Stacking of close-packed layers, with J₁, J₂, J₃, J₄, J₅ and K

An infinite stack of close-packed layers has each layer in position A, B or C, unlike the one below. Let σᵢ = +1 if the step to layer i is A→B, B→C or C→A, and −1 otherwise. The energy is the sum over i of w = −J₁σᵢ₋₁σᵢ − J₂σᵢ₋₂σᵢ − J₃σᵢ₋₃σᵢ − J₄σᵢ₋₄σᵢ − J₅σᵢ₋₅σᵢ − Kσᵢ₋₅σᵢ₋₃σᵢ₋₂σᵢ. Bound the least energy per layer, E₀, over all sequences, for (J₁, J₂, J₃, J₄, J₅, K) = (2, −1, −2, −1, 1, −2), (−6, −6, −2, −1, −4, −4) and (−1, −1, −1, 1, 1, −1).

Call a layer h if its two neighbours have the same position, and c otherwise. Then σ changes sign exactly at the h layers, so the letters fix every term. A sequence is a walk v → v′ on 16 states, the last four symbols, and w(x) is the cost of appending x. For any function u, u(v′) − u(v) telescopes, so E₀ ≥ min [w + u(v′) − u(v)] over all steps. Any cycle's mean cost is an upper bound, and the best u reaches the minimum mean cycle.

For (2, −1, −2, −1, 1, −2), no step is cheaper than appending c to ccch, so E₀ ≥ −2 − 1 − 2 − 1 + 1 − 2 = −7. Howard's policy iteration chooses one step p from each state, at first the cheapest. It keeps the best cycle, reroutes the states that miss it, and solves u(v) = w − (cycle mean) + u(v′) along p. The next round takes the steps of least w + u(v′). The table gives each round's p, after rerouting, and its u.

v | w(c) | w(h) | p₁ | u₁ | p₂ | u₂
cccc | 3 | −3 | h | −1/2 | h | 0
ccch | −7 | 7 | c | 0 | c | 0
cchc | −1 | 1 | c | 9/2 | h | 4
cchh | −3 | 3 | c | 1/2 | c | 2
chcc | −1 | 1 | c | 3 | c | 4
chch | −3 | 3 | c | −2 | c | 0
chhc | −5 | 5 | c | 1 | c | 2
chhh | 1 | −1 | h | −7/2 | h | 0
hccc | 1 | −1 | h | 3/2 | h | 2
hcch | −5 | 5 | c | 2 | c | 2
hchc | −7 | 7 | c | −3/2 | c | 0
hchh | 3 | −3 | h | −4 | h | 0
hhcc | 1 | −1 | h | 7/2 | h | 4
hhch | −5 | 5 | c | −4 | c | −2
hhhc | 1 | −1 | h | −5/2 | h | 0
hhhh | −5 | 5 | c | −5 | c | −2

Gaps are relative to the full range of the energy per layer, from the minimum to the maximum mean cycle, 8.
Round 1: repeating (ccch) = 8H gives E₀ ≤ −5/2. The worst step, cchc → chch, gives E₀ ≥ 1 − 2 − 9/2 = −11/2, a gap of 38%.
Round 2: repeating (chccch) = 18R gives E₀ ≤ −3. Take u = u₂. Then no excess Δ = w + u(v′) − u(v) + 3 is negative:

v | u | Δ(c) | Δ(h)
cccc | 0 | 6 | 0
ccch | 0 | 0 | 12
cchc | 4 | 2 | 0
cchh | 2 | 0 | 4
chcc | 4 | 0 | 2
chch | 0 | 0 | 6
chhc | 2 | 0 | 4
chhh | 0 | 4 | 0
hccc | 2 | 2 | 0
hcch | 2 | 0 | 8
hchc | 0 | 0 | 10
hchh | 0 | 8 | 0
hhcc | 4 | 2 | 0
hhch | −2 | 0 | 10
hhhc | 0 | 8 | 0
hhhh | −2 | 0 | 8

Δ vanishes along chch → hchc → chcc → hccc → ccch → cchc → chch, which repeats (ccchch), the polytype 18R with layers ABCABACABCACBCABCB, so E₀ = (J₂ + J₃ + J₄ + K − J₁ − J₅)/3 = −3. No other cycle ties. A cheapest fault, …(ccchch) cchch (ccchch)…, pays 2 on chcc → hcch. Now vary J₂ alone. As E₀ is concave, certificates at the crossings and limits (not shown) prove the whole table.

a ground state | E₀ | range
(ch) = 4H | 3 + J₂ | J₂ ≤ −25/2
(cchch) = 15R | (3J₂ − 10)/5 | −25/2 ≤ J₂ ≤ −5/2
(ccchch) = 18R | (J₂ − 8)/3 | −5/2 ≤ J₂ ≤ 1/2
(cccch) = 10H | (−12 − J₂)/5 | 1/2 ≤ J₂ ≤ 11/2
(c) = 3C | 2 − J₂ | J₂ ≥ 11/2

For (−6, −6, −2, −1, −4, −4), no step is cheaper than appending h to cccc, so E₀ ≥ −6 − 6 − 2 − 1 − 4 − 4 = −23.

v | w(c) | w(h) | p₁ | u₁ | p₂ | u₂ | p₃ | u₃
cccc | 23 | −23 | h | −48 | h | −116/5 | h | −116/5
ccch | −11 | 11 | c | −26 | c | −34/5 | c | −34/5
cchc | 9 | −9 | h | −16 | h | −12/5 | h | −12/5
cchh | 3 | −3 | h | −2 | c | 2/5 | c | 2/5
chcc | 5 | −5 | h | −10 | c | 2 | c | 2
chch | 7 | −7 | h | −8 | h | 0 | h | 0
chhc | 11 | −11 | h | −34 | h | −46/5 | h | −46/5
chhh | 1 | −1 | h | 0 | c | −8/5 | c | −8/5
hccc | 7 | −7 | h | −32 | c | −48/5 | c | −48/5
hcch | 5 | −5 | h | −6 | c | 46/5 | h | 2
hchc | 9 | −9 | h | −16 | h | −12/5 | h | −12/5
hchh | 3 | −3 | h | −2 | c | 2/5 | c | 2/5
hhcc | 21 | −21 | h | −26 | h | −26/5 | h | −62/5
hhch | −9 | 9 | c | −24 | c | −24/5 | c | −24/5
hhhc | 11 | −11 | h | −34 | h | −46/5 | h | −46/5
hhhh | 1 | −1 | h | 0 | c | −8/5 | c | −8/5

Gaps are relative to the full range, 148/5.
Round 1: repeating (h) = 2H gives E₀ ≤ −1. A worst step, chhh → hhhc, gives E₀ ≥ 1 − 34 = −33, a gap of 108%.
Round 2: repeating (hchch) = 10H gives E₀ ≤ −33/5. The worst step, hcch → cchh, gives E₀ ≥ −5 + 2/5 − 46/5 = −69/5, a gap of 24%.
Round 3: repeating (hchch) = 10H gives E₀ ≤ −33/5. Take u = u₃. Then no excess Δ = w + u(v′) − u(v) + 33/5 is negative:

v | u | Δ(c) | Δ(h)
cccc | −116/5 | 148/5 | 0
ccch | −34/5 | 0 | 124/5
cchc | −12/5 | 20 | 0
cchh | 2/5 | 0 | 8/5
chcc | 2 | 0 | 8/5
chch | 0 | 56/5 | 0
chhc | −46/5 | 72/5 | 0
chhh | −8/5 | 0 | 28/5
hccc | −48/5 | 0 | 12/5
hcch | 2 | 36/5 | 0
hchc | −12/5 | 20 | 0
hchh | 2/5 | 0 | 8/5
hhcc | −62/5 | 152/5 | 0
hhch | −24/5 | 0 | 104/5
hhhc | −46/5 | 72/5 | 0
hhhh | −8/5 | 0 | 28/5

Δ vanishes along hchh → chhc → hhch → hchc → chch → hchh, which repeats (chchh), the polytype 10H with layers ABCBABACAB, so E₀ = (J₁ + 3J₂ − 3J₃ − J₄ + 5J₅ − K)/5 = −33/5. No other cycle ties. A cheapest fault, …(chchh) hchchh (chchh)…, pays 8/5 on hchh → chhh. Now vary K alone.

a ground state | E₀ | range
(cccchchhhhch) = 36R | (3K − 1)/3 | K ≤ −25/3
(chchhhh) = 14H | (5K − 19)/7 | −25/3 ≤ K ≤ −6
(chchhh) = 6H | (K − 15)/3 | −6 ≤ K ≤ −9/2
(chchh) = 10H | (−37 − K)/5 | −9/2 ≤ K ≤ 3
(h) = 2H | −5 − K | K ≥ 3

For (−1, −1, −1, 1, 1, −1), no step is cheaper than appending h to cchc, so E₀ ≥ −1 − 1 + 1 − 1 − 1 − 1 = −4.

v | w(c) | w(h) | p₁ | u₁
cccc | 2 | −2 | h | 2
ccch | 0 | 0 | c | 2
cchc | 4 | −4 | h | 0
cchh | −2 | 2 | c | 0
chcc | 4 | −4 | h | 0
chch | −2 | 2 | c | 2
chhc | −2 | 2 | c | 0
chhh | 4 | −4 | h | 2
hccc | 2 | −2 | h | 2
hcch | 0 | 0 | c | 2
hchc | 0 | 0 | c | 2
hchh | 2 | −2 | h | 2
hhcc | 4 | −4 | h | 0
hhch | −2 | 2 | c | 2
hhhc | 2 | −2 | h | 2
hhhh | 0 | 0 | c | 4

Round 1: repeating (hcchc) = 15R gives E₀ ≤ −2. Take u = u₁. Then no excess Δ = w + u(v′) − u(v) + 2 is negative:

v | u | Δ(c) | Δ(h)
cccc | 2 | 4 | 0
ccch | 2 | 0 | 0
cchc | 0 | 6 | 0
cchh | 0 | 0 | 6
chcc | 0 | 8 | 0
chch | 2 | 0 | 4
chhc | 0 | 0 | 6
chhh | 2 | 6 | 0
hccc | 2 | 4 | 0
hcch | 2 | 0 | 0
hchc | 2 | 0 | 2
hchh | 2 | 2 | 0
hhcc | 0 | 8 | 0
hhch | 2 | 0 | 4
hhhc | 2 | 2 | 0
hhhh | 4 | 0 | 2

Δ vanishes along cchh → chhc → hhcc → hcch → cchh, which repeats (cchh), the polytype 12R with layers ABCACABCBCAB, so E₀ = K − J₄ = −2. Other cycles, such as (cchch) = 15R, have no excess either. In all, 9 steps on 8 states lie on such cycles. The largest eigenvalue of their adjacency matrix is the root 1.1673 of x⁵ − x − 1, whose logarithm, 0.155, is the residual entropy per layer. Now vary J₂ alone.

a ground state | E₀ | range
(ch) = 4H | J₂ | J₂ ≤ −7/2
(cchch) = 15R | (3J₂ − 7)/5 | −7/2 ≤ J₂ ≤ −1
(cchh) = 12R | −2 | −1 ≤ J₂ ≤ 1
(h) = 2H | −1 − J₂ | J₂ ≥ 1